One electron on the bare nuclei of C₄H₈S (SMILES SC1CCC1)

The 13 nuclei of C₄H₈S are fixed by this idealized Z-matrix, in bohr and degrees:
S1
C2 S1 3.45
C3 C2 2.9 S1 113
C4 C3 2.9 C2 87 S1 −140
C5 C4 2.9 C3 87 C2 25
H6 S1 2.55 C2 98 C3 −70
H7 C2 2.05 S1 114 H6 60
H8 C3 2.05 C2 116 S1 −25
H9 C3 2.05 C2 116 S1 105
H10 C4 2.05 C3 114 C2 −90
H11 C4 2.05 C3 116 C2 145
H12 C5 2.05 C2 116 S1 25
H13 C5 2.05 C2 116 S1 −105
One nonrelativistic electron in ℝ³ has H = −½Δ − Σ Zᵢ/rᵢ in atomic units. We enclose the deepest levels of this ion, C₄H₈S⁴⁷⁺.

Bounds are rounded outwards (lower ones down, upper ones up). Percentages come from the printed numbers.

Near a nucleus Z, the other 12 attract by Φ + U₁ + U₂ + …, where the multipole Uₗ has the angular mean square (Mₗrˡ)²/(2l+1), so M₁ is the field. Its 1s level should be near e = −Z²/2 − Φ. Distances are shown rounded, but all sums use them unrounded.
S1: Φ = 6/3.45 + 6/5.30 + 6/7.02 + 6/5.32 + 1/2.55 + 1/4.68 + 1/5.42 + 1/6.56 + 1/8.35 + 1/8.46 + 1/5.44 + 1/6.57 ≈ 6.370, so e ≈ −134.370. The fields, 0.50 from C2, 0.21 from C3, 0.21 from C5, 0.15 from H6 and 8 more, combine to M₁ = 1.13; M₂ = 0.213 and M₃ = 0.061.

Cutting space into disjoint balls and their exterior, with Neumann conditions, lowers every level. For a nucleus alone in a ball of radius d, the slopes of hydrogen's regular s and p solutions at Zd give floors, in units of Z²: S (d = 1) has its first two levels above −0.501×256 and −0.126×256; C (d = 0.7) has no level under −0.522×36; H (d = 0.6) has no level under −2.557. In S1's ball the others attract by at most Σ Z/(distance − 1) ≈ 6/2.45 + 6/4.30 + 6/6.02 + 6/4.32 + 1/1.55 + 1/3.68 + 1/4.42 + 1/5.56 + 1/7.35 + 1/7.46 + 1/4.44 + 1/5.57, which rounds up to 8.3. The exterior's potential is harmonic, so it is lowest on some ball's surface. For each ball, here are that attraction, the floors under its first two levels, and the floor under the potential on its surface.
ball | others | first | second | surface
S1 | 8.3 | −136.6 | −40.6 | −24.3
C2 | 15.7 | −34.5 | – | −24.3
C3 | 13.8 | −32.6 | – | −22.4
C4 | 12.9 | −31.7 | – | −21.5
C5 | 13.7 | −32.5 | – | −22.3
H7 (the worst H) | 14.4 | −17.0 | – | −16.1
So at most one level lies under ρ = −40.6, set by S1's second level, and the ground energy is at least −136.6, against −1152 for the united atom. The balls tried give no ρ a full hartree above the 1s levels of C, so those aren't enclosed.

With that count, Temple's lower bound lies about σ²/(−40.6 − e) under the energy of a trial function with variance σ². A plain 1s has σ² ≈ M₁²/Z² + 9M₂²/2Z⁴ + 45M₃²/Z⁶. The factor 1 + Σ Uₗ(1/(lZ²) + r/((l+1)Z)), over l ≤ L, cancels those multipoles and gains about 9M₁²/4Z⁴ + 15M₂²/2Z⁶ + 525M₃²/8Z⁸.
S1: σ² ≈ 1.13²/256 + 0.213²/14564 + 0.061²/372827 ≈ 0.0050, and with every remainder bounded it is at most 0.0051, costing 0.0051/93.8 = 5.4×10⁻⁵. Polarizing gains 4.4×10⁻⁵ + 2.0×10⁻⁸ + 5.7×10⁻¹¹, and leaves σ² ≤ 3.4×10⁻⁶, 2.5×10⁻⁸, 1.4×10⁻⁸ for L = 1, 2, 3.

Temple's and Ritz's bounds take 0.1 s of interval arithmetic. The table has the level's enclosure without polarization, its widths before rounding as L grows, and the best enclosure.
level | near | L=0 | widths at L=1, 2, 3 | best | width/Φ
1 | S1 | [−134.370078, −134.370023] | 4×10⁻⁸, 3×10⁻¹⁰, 1×10⁻¹⁰ | [−134.370067865, −134.370067863] | 3×10⁻⁸%

To more digits S1's e is in [−134.3700239, −134.3700238], so level 1 lies between 4.39×10⁻⁵ and 4.41×10⁻⁵ below it. The balls' −136.6 was 1.7% too low.